XY ring of six spins with a mode that stretches one bond and shortens another

With Pauli matrices X, Y, Z, and no cut-off on the quanta, whose energy is the unit,
H = h + a†a + gV(a + a†), g = 0.4,
h = −0.25(X₁X₂ + Y₁Y₂ + X₁X₆ + Y₁Y₆ + X₂X₃ + Y₂Y₃ + X₃X₄ + Y₃Y₄ + X₄X₅ + Y₄Y₅ + X₅X₆ + Y₅Y₆),
V = −X₂X₃ − Y₂Y₃ + X₃X₄ + Y₃Y₄.
Enclose the lowest energy E.

Bounds, which may include a small safety margin, are rounded outwards (lower ones down, upper ones up). Gaps come from the printed numbers.

h has the lowest level −2.000. With |A|² = A†A, dropping |a + gV|² leaves h − 0.16V² ≥ −2.807, where
V² = 4 − 2(Z₂Z₃ + X₂X₄ + Y₂Y₄ + Z₃Z₄).
The bound ignores the commutators
C = [h, V] = 0.5i(X₁Z₂Y₃ − Y₁Z₂X₃ + X₃Z₄Y₅ − Y₃Z₄X₅) − i(X₂Z₃Y₄ − Y₂Z₃X₄),
D = [V, C] = X₁X₂ + Y₁Y₂ + X₄X₅ + Y₄Y₅ + 2(X₂X₃ + Y₂Y₃ + X₃X₄ + Y₃Y₄) − X₁Z₂Z₃X₄ − Y₁Z₂Z₃Y₄ − X₂Z₃Z₄X₅ − Y₂Z₃Z₄Y₅,
C†C = 3 − 0.5(Z₁Z₃ + Z₃Z₅) − 2Z₂Z₄ + X₁X₂X₃X₄ + X₁Y₂X₃Y₄ + Y₁X₂Y₃X₄ + Y₁Y₂Y₃Y₄ + X₂X₃X₄X₅ + X₂Y₃X₄Y₅ + Y₂X₃Y₄X₅ + Y₂Y₃Y₄Y₅ − 0.5(X₁Z₂Z₄X₅ + Y₁Z₂Z₄Y₅).

Eigenstates have ⟨[H, Va]⟩ = ⟨(C − V)a − gV²⟩ = 0. Adding cg times this and its adjoint turns the square into |a + g(1 − c)V − gcC|², and leaves h − g²[(1 + c²)V² − c(1 − c)D + c²C†C]. Its lowest level, a lower bound on E for any c, is at least −2.679 at c = 0.15, −2.664 at 0.2, −2.663 at 0.25, −2.676 at 0.3 and −2.742 at 0.4 (near the best of eleven values tried, 10 ms in all). For c = 0.25 the operator is
h − 0.17V² + 0.03D − 0.01C†C = −0.71 − 0.22(X₁X₂ + Y₁Y₂ + X₄X₅ + Y₄Y₅) + 0.005(Z₁Z₃ + Z₃Z₅) − 0.25(X₁X₆ + Y₁Y₆ + X₅X₆ + Y₅Y₆) − 0.19(X₂X₃ + Y₂Y₃ + X₃X₄ + Y₃Y₄) + 0.34(Z₂Z₃ + X₂X₄ + Y₂Y₄ + Z₃Z₄) + 0.02Z₂Z₄ − 0.01(X₁X₂X₃X₄ + X₁Y₂X₃Y₄ + Y₁X₂Y₃X₄ + Y₁Y₂Y₃Y₄ + X₂X₃X₄X₅ + X₂Y₃X₄Y₅ + Y₂X₃Y₄X₅ + Y₂Y₃Y₄Y₅) − 0.03(X₁Z₂Z₃X₄ + Y₁Z₂Z₃Y₄ + X₂Z₃Z₄X₅ + Y₂Z₃Z₄Y₅) + 0.005(X₁Z₂Z₄X₅ + Y₁Z₂Z₄Y₅).

The adiabatic bound works with the coordinate q = (a + a†)/2 instead. The zero-point energy of an oscillator of frequency κ gives a†a ≥ (1 − κ²)q² − (1 − κ)/2, and what is left can be minimized at each q. The lowest level of h + 0.8qV is concave in q, so it lies above its chords, and its slope is at most 2.32 in size. At q = 0, ±0.2, …, ±1.4 it is at least −2.001, −2.088, −2.319, −2.638, −3.006, −3.401, −3.812, −4.234. With κ = 0.2 the worst piece is −1.346 − 2.055q + 0.96q² − 0.4, at q ≈ 1.070, so E ≥ −2.846. A finer and wider grid gives −2.844 at κ = 0.2, and a coherent state at q = 1 gives E ≤ −2.400.

Ritz gives −2.293 with 1 quantum, −2.421 with 2, −2.5050 with 4 and −2.514774 with 8. From below, E ≥ x if every 64×64 pivot Fₙ = h + n − x − (n + 1)g²VFₙ₊₁⁻¹V is positive, where a completed square shows Fₙ ≥ n/2 for large n. With that and Ritz at 19 quanta, E is in [−2.5147870, −2.5147869] (70 ms). Relative to the shift from h's level (≈ 0.515) the gaps are 57% (square), 29% (commutator) and 64% (adiabatic).

uncertified means | h | V² | D | C†C
lowest level at c = 0 | −1.85 | 5.95 | 8.12 | 3.09
at c = 0.25 | −1.78 | 6.36 | 7.42 | 2.60
Ritz state, with ⟨a†a⟩ ≈ 0.69 | −1.57 | 6.43 | 5.76 | 5.26

As g varies, with the lower bounds on the left:
g | square | commutator (c) | adiabatic (κ) | E | coherent state
0.1 | −2.041 | −2.030 (0.25) | −2.037 (0.93) | [−2.020, −2.019] | −1.999
0.2 | −2.172 | −2.126 (0.25) | −2.157 (0.7) | [−2.084, −2.083] | −1.999
0.3 | −2.416 | −2.319 (0.25) | −2.401 (0.4) | [−2.224, −2.223] | −2.034
0.4 | −2.807 | −2.663 (0.25) | −2.844 (0.2) | [−2.515, −2.514] | −2.400
0.6 | −4.137 | −3.981 (0.15) | −4.339 (0.1) | [−3.873, −3.872] | −3.859
0.8 | −6.223 | −6.112 (0.1) | −6.539 (0.05) | [−6.054, −6.053] | −6.048